Three charged spinless bosons on a sphere around a monopole

Three charged spinless bosons move on a continuous sphere of radius R = 0.5 bohr, pierced evenly by two flux quanta (all Landau levels, no Zeeman term). In units of R and ħ²/mR², and with kinetic momenta π, H = Σ½πᵢ² + ΣV over three pairs, with V = 0.5/r along the chord r. E is the lowest level with L = 3.

Bounds are rounded outwards (lower ones down, upper ones up); a tiny safety margin can shift even round values. Gaps come from the printed numbers.

Shells l = 1, 2, 3, 4, … have energies 0.5, 2.5, 5.5, 9.5, … This symmetry first occurs in the configuration (1)³, and has 1, 1, 2, 2, 1, 3, 4, … multiplets at kinetic energies 1.5, 3.5, 5.5, 6.5, 7.5, 8.5, 10.5, … So r ≤ 2 gives E ≥ 1.5 + 3 × 0.25 = 2.25.

In Legendre polynomials 1/r = ΣPₖ and r = 4/3 − (4/5)P₁ − (4/21)P₂ − (4/45)P₃ − … By exchange symmetry and angular momentum J, that state and the first of some other symmetries have these numbers of pairs.
pair | J | ⟨1/r⟩ = ⟨P₀⟩ + ⟨P₁⟩ + … | ⟨r⟩ | L = 3 | L = 1 | L = 4 | L = 0
(1)², symmetric | 0 | 1 − 1/2 + 1/10 = 3/5 | 12/7 | 0 | 5/3 | 0 | 0
(1)², symmetric | 2 | 1 + 1/4 + 1/100 = 63/50 | 198/175 | 3 | 4/3 | 1 | 1
(1)(2), symmetric | 1 | 1 − 1/5 − 1/5 + 3/35 = 24/35 | 32/21 | 0 | 0 | 0 | 2
(1)(2), symmetric | 3 | 1 + 7/15 + 3/35 + 1/245 = 1144/735 | 416/441 | 0 | 0 | 2 | 0
For L = 3, first order is 1.5 + 0.5 × (3.7800), so E ≤ 3.391. Bazley's V ≥ Π(ΠV⁻¹Π)⁻¹Π, with Π projecting on this configuration, puts 1/⟨r⟩ for ⟨1/r⟩, giving 1.5 + 0.5 × (2.6515) ≈ 2.826. The untouched levels start at 3.5, so E ≥ 2.825.

Projecting V + c on all products under a kinetic cut leaves the others above cut − 3c. For example 1/(V + 14.7) ≈ 0.0659 − 0.00195P₁ − 0.00179P₂ − 0.00167P₃ − … Against Rayleigh–Ritz there, relative to the Coulomb shift 1.69:
cut | multiplets | c | lower | upper | gap | time
5.5 | 2 | 0.7 | 3.025 | 3.239 | 13% | 7 ms
8.5 | 7 | 1.7 | 3.094 | 3.215 | 7.2% | 10 ms
13.5 | 19 | 3.4 | 3.130 | 3.198 | 4.0% | 30 ms
20.5 | 40 | 5.7 | 3.147 | 3.193 | 2.7% | 80 ms
30.5 | 83 | 9.1 | 3.157 | 3.190 | 2.0% | 0.18 s
47.5 | 172 | 14.7 | 3.165 | 3.188 | 1.4% | 2.1 s
At the last cut c = 0 would give 3.124. Altogether 3.165 ≤ E ≤ 3.188. In the trial state's main configurations, the projected (and trial) state has weight 0.942 (0.937) in (1)³, 0.052 (0.056) in (1)²(2), 0.004 (0.004) in (1)(2)² and 0.001 (0.001) in (1)(2)(3), and its pairs average P₁ ≈ 0.092 (0.086), P₂ ≈ −0.042 (−0.044) and P₃ ≈ −0.011 (−0.012).

The same method encloses those other symmetries' lowest levels.
symmetry | first in | first order | lowest level | against E
L = 1 | (1)³ | 1.5 + 0.5 × (1.0000 + 1.6800) ≈ 2.840 | [2.762, 2.778] | 0.387 to 0.426 below
L = 4 | (1)²(2) | 3.5 + 0.5 × (1.2600 + 3.1129) ≈ 5.686 | [5.423, 5.466] | 2.235 to 2.301 above
L = 0 | (1)²(2) | 3.5 + 0.5 × (1.2600 + 1.3714) ≈ 4.816 | [4.758, 4.771] | 1.570 to 1.606 above